Closed-walk bounds for the Kitaev model on a planar tiling (4.6²; 6².8), K = (1, 1, 1, 1)

Spins 1/2, with their three Pauli matrices Γ, sit on an infinite planar tiling with the polygons (4.6²; 6².8) around its vertices. Its 2D cell has twelve sites (A1 to A4, B1 to B4, C1 to C4), and B1(0,−1) is B1 shifted by (0,−1) cells. Each cell's 18 bonds form four symmetry classes:
class 1, K₁ = 1: A1–B1, A1–B2, A2–B1(0,−1), A2–B4, A3–B3, A3–B4(−1,1), A4–B2(−1,0), A4–B3 (making octagons)
class 2, K₂ = 1: C1–C2, C1–C3, C2–C4, C3–C4 (making squares)
class 3, K₃ = 1: B1–B3, B2–B4 (making dimers)
class 4, K₄ = 1: A1–C1, A2–C2, A3–C4(0,1), A4–C3 (making dimers)
A site uses a different Γ for each of its bonds in H = Σ K ΓᵢΓⱼ. Bound the ground-state energy per site, e, without assuming a flux sector.

Bounds are rounded outwards (lower ones down, upper ones up). Gaps come from the printed bounds.

Kitaev's mapping turns H into free Majorana fermions with conserved bond signs uᵢⱼ = −uⱼᵢ = ±1. For the best signs, e = −⟨|ε|⟩/2, averaged over the eigenvalues ε of Mᵢⱼ = iKuᵢⱼ. Row sums show |ε| ≤ 3. The moments μₙ = ⟨εⁿ⟩ count closed walks, and odd loops cancel against their reverses. Let w₁, w₂, w₃, w₄ be the mean product of iu around these loops, from −1 (π flux) to 1:
w₁: C1–C2–C4–C3, one square a cell
w₂: A1–B1–B3–A4–C3–C1, four hexagons a cell
w₃: A1–B2–B4–A2–C2–C4–C3–C1, four octagons a cell
w₄: A1–B1–A2(0,1)–B4(0,1)–A3(1,0)–B3(1,0)–A4(1,0)–B2, one octagon a cell
With ΣK² = 3 at A1, 3 at B1 and 3 at C1,
  μ₂ = 3
  μ₄ = 15 + (2/3)w₁
  μ₆ = 87 + 8w₁ + 4w₂
  μ₈ = 1631/3 + (224/3)w₁ + 64w₂ + (16/3)w₃ + (4/3)w₄

Cauchy–Schwarz gives e ≥ −√μ₂/2 ≥ −0.8661. An even polynomial that touches t = |ε| from above at 1 and 5/2 uses more:
  1475 + 2211t² − 272t⁴ + 16t⁶ − 3430t = (t − 1)²(2t − 5)²(59 + 28t + 4t²) ≥ 0.
Averaging gives 3430⟨|ε|⟩ ≤ 5420 − (160/3)w₁ + 64w₂, which is at most 16612/3, at w₁ = −1 and w₂ = 1. So e ≥ −4153/5145 > −0.8072.

For a trial sector, take u = 1 along each bond as listed, but −1 on A2–B4 and C1–C2, repeated in every cell. Then w₁ = −1, w₂ = 1, w₃ = −1 and w₄ = −1, and this sector has μ₄ = 43/3 and μ₆ = 83. Hölder's inequality gives e ≤ −√(μ₂³/μ₄)/2 ≤ −0.6862, and polynomials under |ε| of degree 8, 12, 16 and 60 give −0.7609, −0.7789, −0.7853 and −0.7915. An uncertified band sum is −0.7918.

Any even polynomial above |ε| on [0, 3] bounds e from below once every loop is given its worst flux. A linear program picks one of each degree, and Sturm's theorem checks it. The last two columns describe the uncertified optimum, and like the gap they use the loop relations.
degree | loop types | e ≥ | with loop relations | relative gap to −0.7915 | touches at t | w₁, w₂, w₃, w₄
2 | 0 | −0.8661 | −0.8661 | 9.4% | 1.7 | –
4 | 1 | −0.8263 | −0.8263 | 4.4% | 1.5, 3.0 | −1
6 | 2 | −0.8057 | −0.8057 | 1.8% | 1.1, 2.5 | −1, 1
8 | 4 | −0.8015 | −0.8015 | 1.3% | 1.1, 2.3, 3.0 | −1, 1, −1, −1
10 | 7 | −0.7978 | −0.7964 | 0.62% | 0.9, 1.8, 2.6 | −1, 1, −1, −1
12 | 12 | −0.7969 | −0.7954 | 0.49% | 0.8, 1.7, 2.6, 3.0 | −1, 1, −1, −1
14 | 24 | −0.7967 | −0.7938 | 0.29% | 0.7, 1.5, 2.1, 2.7 | −1, 1, −1, −1
16 | 48 | −0.7967 | −0.7935 | 0.25% | 0.7, 1.4, 2.1, 2.7, 3.0 | −1, 1, −1, −1
18 | 117 | −0.7967 | −0.7930 | 0.19% | 0.6, 1.3, 1.9, 2.3, 2.7 | −1, 1, −1, −1
The 4930 loop relations at degree 18 are among the linear inequalities that follow when two loops' signs fix that of a third.

The best lower bound is the table's entry for degree 18 with loop relations, from a separate polynomial that isn't printed. So −0.7930 ≤ e ≤ −0.7915. At degree 18 with the loop relations, w₁ ≥ −0.84 would force e ≥ −0.7913, so over 92% of those squares have π flux; and w₂ ≤ 0.88 would force e ≥ −0.7914, so over 94% of those hexagons have zero flux; and w₃ ≥ −0.84 would force e ≥ −0.7913, so over 92% of those octagons have π flux. Only w₁, w₂ and w₃ were tested in this way.